A one-dimensional cluster ABCD with contact forces

The real line holds one particle A of mass 1, one particle B of mass 1, one particle C of mass 1 and one particle D of mass 4. H = Σpᵢ²/2mᵢ + Σgᵢⱼδ(xᵢ − xⱼ) over six pairs (ħ = 1), where g(AB) = −2, g(AC) = 0, g(AD) = −2, g(BC) = −1, g(BD) = 0 and g(CD) = −1. Is ABCD stable, and where is the bottom E of its spectrum?

Decimal bounds, including those on the margin of stability, are rounded outwards (lower ones down, upper ones up). Percentages come from the printed bounds.

A pair of reduced mass μ has the cusp exp(−κ|x|), with κ = −μg: κ(AB) = 2 × 1/2 = 1, κ(AC) = 0 × 1/2 = 0, κ(AD) = 2 × 4/5 = 8/5, κ(BC) = 1 × 1/2 = 1/2, κ(BD) = 0 × 4/5 = 0 and κ(CD) = 1 × 4/5 = 4/5. So AB is bound at −½ × 1 × 2 = −1, AD is bound at −½ × 8/5 × 2 = −8/5, BC is bound at −½ × 1/2 × 1 = −1/4 and CD is bound at −½ × 4/5 × 1 = −2/5.

Hall–Post: the internal kinetic energy is the sum of the pairs' relative ones with weights (mᵢ + mⱼ)/7, and each weight divides that pair's energy. That gives E ≥ −1/(2/7) − (8/5)/(5/7) − (1/4)/(2/7) − (2/5)/(5/7) = −287/40 = −7.1750.

Barta: E is at least the least Hψ/ψ of any positive ψ. The product ψ of the six cusps cancels every δ, and decays in each gap at the rate a = Σκ of the pairs spanning it. With vᵢ = −∂ᵢ ln ψ/mᵢ, the twelve orderings up to reflection have
ordering | a | v | Hψ/ψ = −Σ½mv² | probability, rounded to sum to 1
ABCD | 13/5, 21/10, 12/5 | −13/5, 1/2, −3/10, 3/5 | −427/100 | 0.0491
ABDC | 13/5, 21/10, 13/10 | −13/5, 1/2, 1/5, 13/10 | −443/100 | 0.0907
ACBD | 13/5, 39/10, 12/5 | −13/5, −13/10, 3/2, 3/5 | −607/100 | 0.0265
ACDB | 13/5, 39/10, 3/2 | −13/5, −13/10, 3/5, 3/2 | −607/100 | 0.0423
ADBC | 13/5, 9/5, 13/10 | −13/5, 1/5, 1/2, 13/10 | −443/100 | 0.1058
ADCB | 13/5, 9/5, 3/2 | −13/5, 1/5, 3/10, 3/2 | −463/100 | 0.0917
BACD | 3/2, 21/10, 12/5 | −3/2, −3/5, −3/10, 3/5 | −207/100 | 0.0852
BADC | 3/2, 21/10, 13/10 | −3/2, −3/5, 1/5, 13/10 | −223/100 | 0.1572
BCAD | 3/2, 9/5, 12/5 | −3/2, −3/10, −3/5, 3/5 | −207/100 | 0.0993
BDAC | 3/2, 39/10, 13/10 | −3/2, −3/5, 13/5, 13/10 | −607/100 | 0.0847
CABD | 13/10, 39/10, 12/5 | −13/10, −13/5, 3/2, 3/5 | −607/100 | 0.0529
CBAD | 13/10, 9/5, 12/5 | −13/10, −1/2, −3/5, 3/5 | −187/100 | 0.1146
The least value, in ACBD, ACDB, BDAC and CABD, proves E ≥ −607/100 = −6.0700. The probabilities go as 1/Πa, and averaging with their unrounded values gives E ≤ −3393/916 ≤ −3.7041.

The v need not be a gradient. Squaring ∂ᵢ + mᵢvᵢ proves E ≥ −max Σ½mv² whenever the separation speeds of two neighbours, before and after their exchange, add up to at least −2g: 4 for AB, 0 for AC, 4 for AD, 2 for BC, 0 for BD and 2 for CD. The optimum rounds to this, with v reversed and negated in mirror images.
ordering | v | Σ½mv²
ABCD | −2.46, 0.02, −0.25, 0.67 | 3.95505
ABDC | −2.44, 0.49, 0.17, 1.25 | 3.9359
ACBD | −2.08, −1.08, 1.19, 0.49 | 3.93465
ACDB | −2.09, −1.08, 0.49, 1.19 | 3.9555
ADBC | −2.41, 0.15, 0.47, 1.34 | 3.9573
ADCB | −2.26, 0.04, 0.47, 1.6 | 3.94745
BACD | −2.2, −0.68, −0.25, 0.79 | 3.93065
BADC | −2.07, −1, 0.42, 1.38 | 3.94745
BCAD | −2.04, −0.43, −0.86, 0.84 | 3.95425
BDAC | −1.19, −0.49, 2.09, 1.08 | 3.9555
CABD | −1.08, −2.08, 1.19, 0.49 | 3.93465
CBAD | −1.68, −1.29, −0.56, 0.88 | 3.94885
In BADC, for instance, BA has 1.07 + 2.93 = 4 with ABDC, AD has 1.42 + 2.58 = 4 with BDAC and DC has 0.96 + 1.04 = 2 with BACD. Hence E ≥ −3.9573.

For an upper bound, let the rate in a gap depend freely on the two groups that it separates: a = 2.4 for A–BCD, 1.7 for B–ACD, 1.3 for C–ABD, 2.7 for D–ABC, 2.4 for AB–CD, 3.6 for AC–BD and 2.1 for AD–BC.
ordering | probability | v | Σ½mv² | contacts Σga
ABCD | 0.0494 | −2.4, 0, −0.3, 0.675 | 3.836 | −4.8 − 2.4 − 2.7 = −9.9
ABDC | 0.1026 | −2.4, 0, 0.275, 1.3 | 3.876 | −4.8 − 1.3 = −6.1
ACBD | 0.0329 | −2.4, −1.2, 0.9, 0.675 | 4.916 | −3.6
ACDB | 0.0523 | −2.4, −1.2, 0.475, 1.7 | 5.496 | −3.6
ADBC | 0.1173 | −2.4, 0.075, 0.8, 1.3 | 4.056 | −4.8 − 1.3 = −6.1
ADCB | 0.0897 | −2.4, 0.075, 0.4, 1.7 | 4.416 | −4.8 − 2.1 − 1.7 = −8.6
BACD | 0.0697 | −1.7, −0.7, −0.3, 0.675 | 2.646 | −3.4 − 2.7 = −6.1
BADC | 0.1448 | −1.7, −0.7, 0.275, 1.3 | 2.686 | −3.4 − 4.8 − 1.3 = −9.5
BCAD | 0.0797 | −1.7, −0.4, −0.6, 0.675 | 2.616 | −1.7 − 5.4 = −7.1
BDAC | 0.0966 | −1.7, −0.475, 2.3, 1.3 | 5.386 | −7.2
CABD | 0.0608 | −1.3, −2.3, 0.9, 0.675 | 4.806 | −7.2
CBAD | 0.1042 | −1.3, −0.8, −0.6, 0.675 | 2.256 | −1.3 − 4.2 − 5.4 = −10.9
The unrounded entries give E ≤ −3.8065, and sums of 3, 8 and 24 such functions give −3.8200, −3.8504 and −3.8580 (0.63 s).

Against E ≤ −3.8580, relative gaps are 86% for Hall–Post, 57% for Barta and 2.3% for the unrounded v, whose bound is −3.9474 (20 ms). Uncertified, the optimum's multipliers (and the trial state) give probability 0.127 (0.142) to BADC, 0.116 (0.114) to ADBC and 0.124 (0.108) to BDAC, the trial state's three likeliest orderings, while ⟨δ⟩ is 1.24 (1.19) for AB, 0.75 (0.76) for AC, 1.78 (1.73) for AD, 0.82 (0.82) for BC, 0.87 (0.96) for BD and 1.03 (1.04) for CD.

The same bound on the fragments gives thresholds of at least −2.9158 for C + ABD, at least −2.0132 for B + ACD, −37/20 for AD + BC, −7/5 for AB + CD, at least −1.3102 for D + ABC, at least −0.7290 for A + BCD and 0 for AC + BD. So ABCD is stable, by at least 0.9422, or about 24% of |E|.